Casimir bounds for spins 1/2 on a triangulated polyhedron with 14 vertices

All 14 sites have spin s = 1/2. H = Σ J Sᵢ·Sⱼ over 36 bonds:
J = 1 on the path 1–2–…–14, 1–3, 1–4, 1–5, 2–5, 2–6, 2–7, 3–7, 3–8, 4–8, 4–9, 5–9, 6–9, 6–10, 6–14, 7–12, 7–14, 8–11, 8–12, 9–11, 10–13, 10–14, 11–13, 12–14
Bound E₀, the lowest of its 16,384 energies, by splitting H into solvable pieces.

Bounds are rounded outwards (lower ones down, upper ones up). Gaps, the slack and its shares come from the printed numbers.

If H is a sum of pieces, E₀ is at least the sum of their lowest eigenvalues. S(A) sums the spins on the sites A, so S(A)² = Σ s(s+1) + 2Σ Sᵢ·Sⱼ. Two such spins of sizes a and b, coupled to c (written a ⊗ b → c), have S(A)·S(B) = [c(c+1) − a(a+1) − b(b+1)]/2. Images are under the 16 symmetries generated by (3 5)(6 7)(8 9)(10 12), (2 3 4 5)(6 7 8 9)(10 14 12 11) and (1 13)(2 10)(3 11)(4 12)(5 14)(7 9).

Minimizing each bond, E₀ ≥ −36×(1/2)×(1/2 + 1) = −27. That would need S₆·S(2,5,7,9,10,14) = −6×0.75 = −4.5, below its minimum −2.

A star is a site with some of its neighbours. A linear program shares the couplings among stars:
  0.5 S₆·S(2,5,7,9,10,14) ≥ −0.5×(1/2)×(3 + 1) = −1; likewise S₇·S(2,3,6,8,12,14), S₈·S(3,4,7,9,11,12) and S₉·S(4,5,6,8,10,11)
  0.5 S₂·S(1,3,5,6,7) ≥ −0.5×(1/2)×(5/2 + 1) = −0.875 [8 images]
  0.5 S₁·S(2,3,4,5) ≥ −0.5×(1/2)×(2 + 1) = −0.75; likewise S₁₃·S(10,11,12,14)
Pairs in several pieces get their full J: 2×0.5 = 1 on 1–2, 2–3, 2–6, 6–7 (and pairs equivalent by symmetry). So E₀ ≥ −4×1 − 8×0.875 − 2×0.75 = −12.5. No weights do better: ⟨Sᵢ·Sⱼ⟩ = −0.375 on 1–2; −0.4375 on 2–3; −0.25 on 2–6; −0.5 on 6–7 (and images) obeys all such inequalities at this energy. But it makes S(1,2,3)² = 2.25 + 2×(−2×0.375 − 0.4375) = −0.125, below its minimum 0.75.

Adding triangles:
  0.25 S(1,2,3)² ≥ 0.25×(1/2)×(3/2) = 0.1875 [8 images]
  0.25 S(2,3,7)² ≥ 0.25×(1/2)×(3/2) = 0.1875 [8 images]
  0.25 S(2,6,7)² ≥ 0.25×(1/2)×(3/2) = 0.1875 [8 images]
Pairs in several pieces get their full J: 2×0.5 = 1 on 1–2, 2–3, 2–6, 6–7 (and pairs equivalent by symmetry). Subtract the squares' s(s+1) terms, 18×0.75 = 13.5. So E₀ ≥ 8×0.1875 + 8×0.1875 + 8×0.1875 − 13.5 = −9. Bicliques such as S(2,4)·S(1,3,5) gain nothing.

S(A)², S(B)² and S(A)·S(B) commute, so mixed pieces are solvable too, bonded or not:
  (71/250) S₆·S(2,5,7,9,10,14) + (9/250) S(2,5,7,9,10,14)² is least at 1/2 ⊗ 1 → 1/2: (71/250)×(−1) + (9/250)×2 = −53/250 [4 images]
  (49/125) S₂·S(1,3,5,6,7) + (13/200) S(1,3,5,6,7)² is least at 1/2 ⊗ 3/2 → 1: (49/125)×(−5/4) + (13/200)×(15/4) = −197/800 [8 images]
  −(6/125) S(2,3,7)·S(4,5,9) + (2/125) S(2,3,7)² + (2/125) S(4,5,9)² is least at 3/2 ⊗ 3/2 → 3: −(6/125)×(9/4) + (2/125)×(15/4) + (2/125)×(15/4) = 3/250 [4 images]
  (103/250) S₁·S(2,3,4,5) + (3/50) S(2,3,4,5)² is least at 1/2 ⊗ 1 → 1/2: (103/250)×(−1) + (3/50)×2 = −73/250 [2 images]
  −(13/100) S(1,2)·S(4,8,9) + (33/1000) S(1,2)² + (43/1000) S(4,8,9)² is least at 1 ⊗ 3/2 → 5/2: −(13/100)×(3/2) + (33/1000)×2 + (43/1000)×(15/4) = 129/4000 [8 images]
  −(9/500) S(2,3)·S(6,12,14) + (1/200) S(2,3)² + (3/500) S(6,12,14)² is least at 0 ⊗ 1/2 → 1/2: −(9/500)×0 + (1/200)×0 + (3/500)×(3/4) = 9/2000 [16 images]
  −(3/500) S(2,6)·S(3,4,8) + (1/1000) S(2,6)² + (1/500) S(3,4,8)² is least at 1 ⊗ 3/2 → 5/2: −(3/500)×(3/2) + (1/1000)×2 + (1/500)×(15/4) = 1/2000 [16 images]
Pairs in several pieces get their full J: 103/250 + 49/125 + 2×13/100 + 33/500 − 13/100 = 1 on 1–2; 2×13/100 − 2×13/100 = 0 on 1–6; 2×49/125 + 3/25 + 9/125 + 4/125 + 2×3/250 + 2×1/100 + 2×1/250 − 2×3/500 − 6/125 = 1 on 2–3; 2×13/100 + 3/25 − 4×3/500 − 2×6/125 − 2×13/100 = 0 on 2–4; 49/125 + 71/250 + 13/100 + 43/500 + 9/125 + 4/125 + 3/250 + 2×1/250 + 1/500 − 9/500 = 1 on 2–6; 13/100 + 9/125 + 3/250 − 3×3/500 − 9/500 − 6/125 − 13/100 = 0 on 2–8; 9/125 − 4×9/500 = 0 on 2–10; 2×9/125 − 8×9/500 = 0 on 2–14; 2×71/250 + 2×13/100 + 2×43/500 = 1 on 6–7; 2×9/125 − 8×3/500 − 2×6/125 = 0 on 6–8 (and pairs equivalent by symmetry). Subtract the squares' s(s+1) terms, (808/125)×(3/4) = 606/125. So E₀ ≥ −4×53/250 − 8×197/800 + 4×3/250 − 2×73/250 + 8×129/4000 + 16×9/2000 + 16×1/2000 − 606/125 = −983/125.

Any state's mean energy bounds E₀ from above. A collinear state with 2, 4, 6, 8, 10, 12 down frustrates 1–3, 1–5, 2–6, 3–7, 4–8, 5–9, 6–10, 7–14, 8–12, 9–11, 11–13, 13–14 and gives −24×0.25 + 12×0.25 = −3. In a coupled state Sᵢ acts as gᵢS(A) (projection theorem), with g = 1 at first. Joining A to B adds the energy K times the product S(A)·S(B), where K = Σ J gᵢgⱼ over the bonds between them:
  Align S(1,9) to 1: g = 1/2.
  Align S(3,6) to 1: g = 1/2.
  Align S(4,11) to 1: g = 1/2.
  Align S(7,10) to 1: g = 1/2.
  Align S(8,13) to 1: g = 1/2.
  S(8,13) with S₁₂, 1 ⊗ 1/2 → 1/2: product (0.75 − 2 − 0.75)/2 = −1, K = 2×1×(1/2) = 1, energy −1; g scales by (2 − 1)/0.75 = 4/3 and −1/3.
  S(4,11) with S(8,12,13), 1 ⊗ 1/2 → 1/2: product (0.75 − 2 − 0.75)/2 = −1, K = 3×1×(1/2)×(2/3) + 1×(−1/3)×(1/2) = 5/6, energy −5/6; g scales by (2 − 1)/0.75 = 4/3 and −1/3.
  S₂ with S(3,6), 1/2 ⊗ 1 → 1/2: product (0.75 − 0.75 − 2)/2 = −1, K = 2×1×(1/2) = 1, energy −1; g scales by (0.75 − 1)/0.75 = −1/3 and 4/3.
  S(1,9) with S₅, 1 ⊗ 1/2 → 1/2: product (0.75 − 2 − 0.75)/2 = −1, K = 2×1×(1/2) = 1, energy −1; g scales by (2 − 1)/0.75 = 4/3 and −1/3.
  S(2,3,6) with S(7,10), 1/2 ⊗ 1 → 1/2: product (0.75 − 0.75 − 2)/2 = −1, K = 1×(−1/3)×(1/2) + 3×1×(1/2)×(2/3) = 5/6, energy −5/6; g scales by (0.75 − 1)/0.75 = −1/3 and 4/3.
  S(1,5,9) with S(4,8,11,12,13), 1/2 ⊗ 1/2 → 0: product (0 − 0.75 − 0.75)/2 = −0.75, K = 3×1×(2/3)×(2/3) + 1×(−1/3)×(2/3) + 1×(−2/9)×(2/3) = 26/27, energy −13/18.
  S(2,3,6,7,10) with S₁₄, 1/2 ⊗ 1/2 → 0: product (0 − 0.75 − 0.75)/2 = −0.75, K = 1×(−2/9) + 2×1×(2/3) = 10/9, energy −5/6.
So E₀ ≤ −3×1 − 3×5/6 − 13/18 = −56/9, with S = 0.

method | certified E₀ | relative gap to −7.0030
36 bonds | ≥ −27.0000 | 286%
+ 458 stars | ≥ −12.5000 | 78%
+ 24 triangles | ≥ −9.0000 | 29%
+ 43 bicliques | ≥ −9.0000 | 29%
58 pieces as above | ≥ −7.8640 | 12%
best mixed pieces found on pairs, ≤ 6 connected sites, stars or bicliques (0.1 s) | ≥ −7.8339 | 12%
SDP, ⟨O†O⟩ ≥ 0 for O linear in the spins (13 moments, <0.1 s) | ≥ −10.5001 | 50%
SDP, O quadratic (250 moments, 0.4 s) | ≥ −7.4874 | 6.9%
collinear | ≤ −3.0000 | 57%
coupled | ≤ −6.2222 | 11%
diagonalization (blocks ≤ 1001, 0.8 s) | −7.0031 to −7.0030 | 0

Uncertified ⟨Sᵢ·Sⱼ⟩, averaged over images, in the ground state (coupled state in brackets): −0.234 (−0.208) on 1–2, −0.203 (−0.083) on 2–3, −0.175 (−0.229) on 2–6, −0.177 (−0.056) on 6–7. The last split's slack, −7.003 + 7.864 = 0.861, divides among its pieces by how far their means in that state (from unrounded correlations) exceed their minima:
piece | mean | minimum | share with images
−0.13 S(1,2)·S(4,8,9) + 0.033 S(1,2)² + 0.043 S(4,8,9)² | 0.0695 | 129/4000 | 35%
0.392 S₂·S(1,3,5,6,7) + 0.065 S(1,3,5,6,7)² | −0.2273 | −197/800 | 18%
−0.018 S(2,3)·S(6,12,14) + 0.005 S(2,3)² + 0.006 S(6,12,14)² | 0.0127 | 0.0045 | 15%
−0.048 S(2,3,7)·S(4,5,9) + 0.016 S(2,3,7)² + 0.016 S(4,5,9)² | 0.037 | 0.012 | 12%
0.284 S₆·S(2,5,7,9,10,14) + 0.036 S(2,5,7,9,10,14)² | −0.190 | −0.212 | 10%
0.412 S₁·S(2,3,4,5) + 0.06 S(2,3,4,5)² | −0.266 | −0.292 | 6%
−0.006 S(2,6)·S(3,4,8) + 0.001 S(2,6)² + 0.002 S(3,4,8)² | 0.0032 | 0.0005 | 5%
Rounding makes the shares total 101%.

Diagonalization finds S = 0 for the ground state. It puts other total spins, led by 1, above −6.4016, so at least 0.6014 higher.